Moment bounds for a linear trimer of face-sharing t₂g ions with 13 electrons

The cluster has nine orbitals and 13 electrons, with model parameters in eV:
- ions A and C: orbitals a, e and e′ at ε = 0, with e and e′ raised by 0.5; U = 2, J = 0.3
- ion B: orbitals a, e and e′ at ε = −2, with e and e′ raised by 0.5; U = 2, J = 0.3
Each atom has Σ εᵢnᵢ + U Σ nᵢ↑nᵢ↓, plus Kanamori's (U − 5J/2)nᵢnⱼ − 2J Sᵢ·Sⱼ + J(c†ᵢ↑c†ᵢ↓cⱼ↓cⱼ↑ + h.c.) for each pair of its orbitals. The hopping −t Σσ (c†ᵢσ cⱼσ + h.c.) has t = 0.8 for A(a)–B(a) and B(a)–C(a); t = −0.2 for A(e)–B(e), A(e′)–B(e′), B(e)–C(e) and B(e′)–C(e′).

E(S) is this finite model's lowest energy with total spin S, measured from 23.7 eV, the rounded minimum without hopping. Do high-degree operators on single atoms or bilinears between atoms give the better lower bound?

Bounds are rounded outwards (lower ones down, upper ones up). Gaps and percentages come from the printed numbers, and those marked ≤ are rounded up.

Writing n(s) for n electrons with spin s, the interacting atoms have these lowest energies at and near their fillings:
- A and C: 3(1/2) at 4.917; 3(3/2) at 4.3; 4(0) at 9.7; 4(1) at 9.1; 5(1/2) at 15.5
- B: 4(0) at 1.7; 4(1) at 1.1; 5(1/2) at 5.5; 6(0) at 11

Without hopping, a lowest state has 4(1) on A, 5(1/2) on B and 4(1) on C, at 9.1 + 5.5 + 9.1. With it, numerical eigenvectors give E(1/2) ≤ −0.61104, E(3/2) ≤ −0.65508 and E(5/2) ≤ −0.69209. For certified lower bounds we minimize ⟨H⟩ over symmetric moments that make ⟨X†Y⟩ positive semidefinite for X and Y in one list for the whole cluster, in a state annihilated by Σnᵢ − 13, by the total Sᶻ − S and S⁺, and by operators that lead to an impossible sector. The list always has 1, c, c† and the bilinears within each atom.

One route adds the bilinears between atoms, which gives the D, Q and G conditions. The other makes each interacting atom's density matrix positive, and adds the spin-½ parts of its cubic operators c†cc and quintic ones c†c†ccc, with adjoints, in which just one orbital, a hopping one, appears an odd number of times. For example, with A's orbitals numbered in order, the commutator of c₁↑ with that atom's energy is 2n₁↓c₁↑ + 1.1n₂↑c₁↑ + 1.4n₂↓c₁↑ − 0.3S⁻₂c₁↓ + 0.3c†₁↓c₂↓c₂↑ + 1.1n₃↑c₁↑ + 1.4n₃↓c₁↑ − 0.3S⁻₃c₁↓ + 0.3c†₁↓c₃↓c₃↑. Sets that were too large or didn't converge for S = 5/2 are left out.

constraints | moments for each S | seconds | E(1/2) ≥ | E(3/2) ≥ | E(5/2) ≥ | gap/|E(5/2)|
atomic density matrices | 227, 227, 227 | 0.5 | −1.668 | −1.491 | −1.132 | 64%
those + cubic | 529, 529, 529 | 2.3 | −0.939 | −0.903 | −0.7041 | 1.7%
those + cubic + quintic | 3567, 3567, 3567 | 340 | −0.875 | −0.853 | −0.7026 | 1.5%
DQG | 391, 391, 391 | 1.5 | −0.6603 | −0.6703 | −0.69280 | 0.10%
DQG + atomic density matrices | 467, 467, 467 | 3.8 | −0.6569 | −0.6698 | −0.69280 | 0.10%

For the sextet, which hopping takes down to −0.692 eV, the atomic route leaves 15 times the gap that DQG does. The trial states put the quartet 37.01 meV above the sextet, and the table proves at least 22.29 meV. These are some uncertified optimal moments for S = 5/2, each rounded on its own, where a hop is Σσ (c†c + h.c.).

mean of | first row | with cubic | DQG | last row | trial state, symmetrized
electrons in A(a) | 1.720 | 1.738 | 1.742 | 1.742 | 1.743
electrons in A(e) | 1.140 | 1.044 | 1.040 | 1.040 | 1.039
electrons in B(a) | 1.561 | 1.538 | 1.514 | 1.514 | 1.514
electrons in B(e) | 1.720 | 1.905 | 1.922 | 1.922 | 1.923
spin squared on A | 2.000 | 2.320 | 2.329 | 2.329 | 2.331
spin squared on B | 0.750 | 0.508 | 0.503 | 0.503 | 0.502
hop A(a)–B(a) | 0.702 | 0.675 | 0.689 | 0.689 | 0.688
hop A(e)–B(e) | −0.635 | −0.368 | −0.353 | −0.353 | −0.351
spin product of A and B | 0.500 | 0.317 | 0.310 | 0.310 | 0.310

Scaling every hopping changes the comparison as follows, leaving out rows with a trial energy above −0.005 eV.

S | factor | E(S) ≤ | with cubic | gap | DQG | gap
1/2 | 0.25 | −0.0076 | −0.0221 | 191% | −0.0123 | 62%
1/2 | 0.5 | −0.0309 | −0.193 | 525% | −0.0533 | 72%
1/2 | 2 | −2.7527 | −3.117 | 13% | −2.899 | 5.3%
1/2 | 4 | −8.0374 | −8.452 | 5.2% | −8.1279 | 1.1%
3/2 | 0.25 | −0.00894 | −0.0148 | 66% | −0.00906 | 1.3%
3/2 | 0.5 | −0.0361 | −0.165 | 357% | −0.0392 | 8.6%
3/2 | 2 | −2.7256 | −2.957 | 8.5% | −2.7633 | 1.4%
3/2 | 4 | −7.8530 | −8.052 | 2.5% | −7.8750 | 0.28%
5/2 | 0.5 | −0.025238 | −0.0634 | 151% | −0.025256 | ≤0.08%
5/2 | 2 | −2.1410 | −2.1609 | 0.93% | −2.1457 | 0.22%
5/2 | 4 | −5.2592 | −5.2971 | 0.72% | −5.2658 | 0.13%